A two-dimensional donor in a disc with a magnetic field: hypervirial bounds

In effective atomic units, H = ½(−i∇ + A)² − 2/r acts in the 2D continuum region r < 5, with ψ = 0 at r = 5. The vector potential A_φ = 0.05r describes a uniform field B = 0.1. States go as e^(imφ). Use moments of the density to locate E, the lowest level with m = −3, and its force on the wall at r = R = 5, meaning −∂E/∂R at fixed potential. Levels are counted within that sector.

Bounds, including intermediate ones, are rounded outwards (lower ones down, upper ones up), and the e at which the search starts is rounded down. Gaps come from the printed numbers.

Here ½(m/r + A_φ)² = 4.5/r² − 0.15 + 0.00125r². With r = 5x and e = 50E, u = √r × (radial function) obeys −u″ + Qu = eu, where Q = (35/4)/x² − 20/x − 15/2 + (25/16)x². Let ∫u² dx = 1 and w = u′(1)². For g(0) = 0, the commutator with g∂ + ∂g gives ⟨Dg⟩ = g(1)w, where Dg = ½g‴ + 2(e − Q)g′ − Q′g. So
  g = x: w = 2e + 20⟨1/x⟩ + 15 − (25/4)⟨x²⟩
  g = x²: w = 4e⟨x⟩ − (35/2)⟨1/x⟩ + 60 + 30⟨x⟩ − (75/8)⟨x³⟩
  g = x³: w = 6e⟨x²⟩ − 32 + 100⟨x⟩ + 45⟨x²⟩ − (25/2)⟨x⁴⟩
  g = x⁴: w = 8e⟨x³⟩ − (81/2)⟨x⟩ + 140⟨x²⟩ + 60⟨x³⟩ − (125/8)⟨x⁵⟩
  g = x⁵: w = 10e⟨x⁴⟩ − 40⟨x²⟩ + 180⟨x³⟩ + 75⟨x⁴⟩ − (75/4)⟨x⁶⟩
  g = x⁶: w = 12e⟨x⁵⟩ − (55/2)⟨x³⟩ + 220⟨x⁴⟩ + 90⟨x⁵⟩ − (175/8)⟨x⁷⟩
  g = x⁷: w = 14e⟨x⁶⟩ + 260⟨x⁵⟩ + 105⟨x⁶⟩ − 25⟨x⁸⟩
  g = x⁸: w = 16e⟨x⁷⟩ + (91/2)⟨x⁵⟩ + 300⟨x⁶⟩ + 120⟨x⁷⟩ − (225/8)⟨x⁹⟩
If Dg > 0 inside and g(1) ≤ 0, the two sides have opposite signs, so no level has that e. Dg is linear in e, so checking two energies excludes all between. The windows below are placed knowing the levels, from local-energy bounds.

The terms −0.15 + 0.00125r² are at least −0.15. Removing the wall at r = 5 lowers every level, to the Coulomb level n = 3 + 1/2 = 7/2, so E ≥ −2²/(2·3.5²) − 0.15 ≥ −0.3133. The search therefore starts at e = −16.

g = x − 3x² + 2x³ has g(1) = 0 and
  x·Dg = e(2x − 12x² + 12x³) + 145/2 − 229x + 110x² + (335/4)x³ + (225/8)x⁴ − 25x⁵.
At e = −16 that is 145/2 − 261x + 302x² − (433/4)x³ + (225/8)x⁴ − 25x⁵, which stays above 2.8 on 0 < x < 1, coming closest near x = 0.64.
At e = −11 that is 145/2 − 251x + 242x² − (193/4)x³ + (225/8)x⁴ − 25x⁵, which stays above 0.26 on 0 < x < 1, coming closest near x = 0.61.
This excludes −16 ≤ e ≤ −11.

g = x − 7x² + 36x³ − 77x⁴ + 67x⁵ − 20x⁶ has g(1) = 0 and
  x·Dg = e(2x − 28x² + 216x³ − 616x⁴ + 670x⁵ − 240x⁶) + 285/2 − 1557x + (13017/2)x² − (47385/4)x³ + (64445/8)x⁴ + 175x⁵ − (4775/8)x⁶ − (5025/4)x⁷ + (875/2)x⁸.
At e = −11 that is 285/2 − 1579x + (13633/2)x² − (56889/4)x³ + (118653/8)x⁴ − 7195x⁵ + (16345/8)x⁶ − (5025/4)x⁷ + (875/2)x⁸, which stays above 2.1 on 0 < x < 1, coming closest near x = 0.29.
At e = −5 that is 285/2 − 1567x + (13297/2)x² − (51705/4)x³ + (89085/8)x⁴ − 3175x⁵ + (4825/8)x⁶ − (5025/4)x⁷ + (875/2)x⁸, which stays above 0.078 on 0 < x < 1, coming closest near x = 0.63.
This excludes −11 ≤ e ≤ −5.

g = x − 17x² + 139x³ − 596x⁴ + 1340x⁵ − 1593x⁶ + 950x⁷ − 224x⁸ has g(1) = 0 and
  x·Dg = e(2x − 68x² + 834x³ − 4768x⁴ + 13400x⁵ − 19116x⁶ + 13300x⁷ − 3584x⁸) + 635/2 − 5453x + 37528x² − (523165/4)x³ + (1995255/8)x⁴ − (503395/2)x⁵ + (205501/2)x⁶ + 7425x⁷ + (63735/8)x⁸ − 23750x⁹ + 6300x¹⁰.
At e = 13 that is 635/2 − 5427x + 36644x² − (479797/4)x³ + (1499383/8)x⁴ − (154995/2)x⁵ − (291515/2)x⁶ + 180325x⁷ − (309001/8)x⁸ − 23750x⁹ + 6300x¹⁰, which stays above 0.56 on 0 < x < 1, coming closest near x = 0.75.
At e = 23 that is 635/2 − 5407x + 35964x² − (446437/4)x³ + (1117943/8)x⁴ + (113005/2)x⁵ − (673835/2)x⁶ + 313325x⁷ − (595721/8)x⁸ − 23750x⁹ + 6300x¹⁰, which stays above 0.79 on 0 < x < 1, coming closest near x = 0.41.
This excludes 13 ≤ e ≤ 23.

Local-energy bounds show that the lowest level is the only one between e = −5 and 13, with the next Δ ≈ 47.3 higher. For each degree of g, linear programs extend chains of excluded windows inwards from those two values until the steps become small, each aimed part of the way to the known level and checked exactly. On what is left, any g with g(1) = 1 puts w between the extremes of Dg.
degree | new windows | e ≥ | e ≤ | gap/Δ | w ≥ | w ≤ | seconds
4 | 0 | −5 | 13 | 0.38 | 35 | 76 | 0.07
6 | 3 | −4 | 13 | 0.36 | 39 | 76 | 0.1
8 | 11 | 0.3 | 2.7 | 0.051 | 47.2 | 52.3 | 0.3
10 | 14 | 1.09 | 1.36 | 0.0057 | 48.86 | 49.43 | 0.5
12 | 13 | 1.232 | 1.273 | 8.7e-4 | 49.161 | 49.250 | 0.6
14 | 19 | 1.24133 | 1.24164 | 6.6e-6 | 49.18144 | 49.18213 | 1
The best of these give 0.0248266 ≤ E ≤ 0.0248328, and the force w/(2R³) = w/250 lies between 0.1967257 and 0.1967286.

The eigenfunction has e ≈ 1.24, ⟨1/x⟩ ≈ 1.712, ⟨x⟩ ≈ 0.6225 and ⟨x²⟩ ≈ 0.4081 (uncertified), so the first relation reads w ≈ 2.48 + 34.24 + 15.00 − 2.55 ≈ 49.2.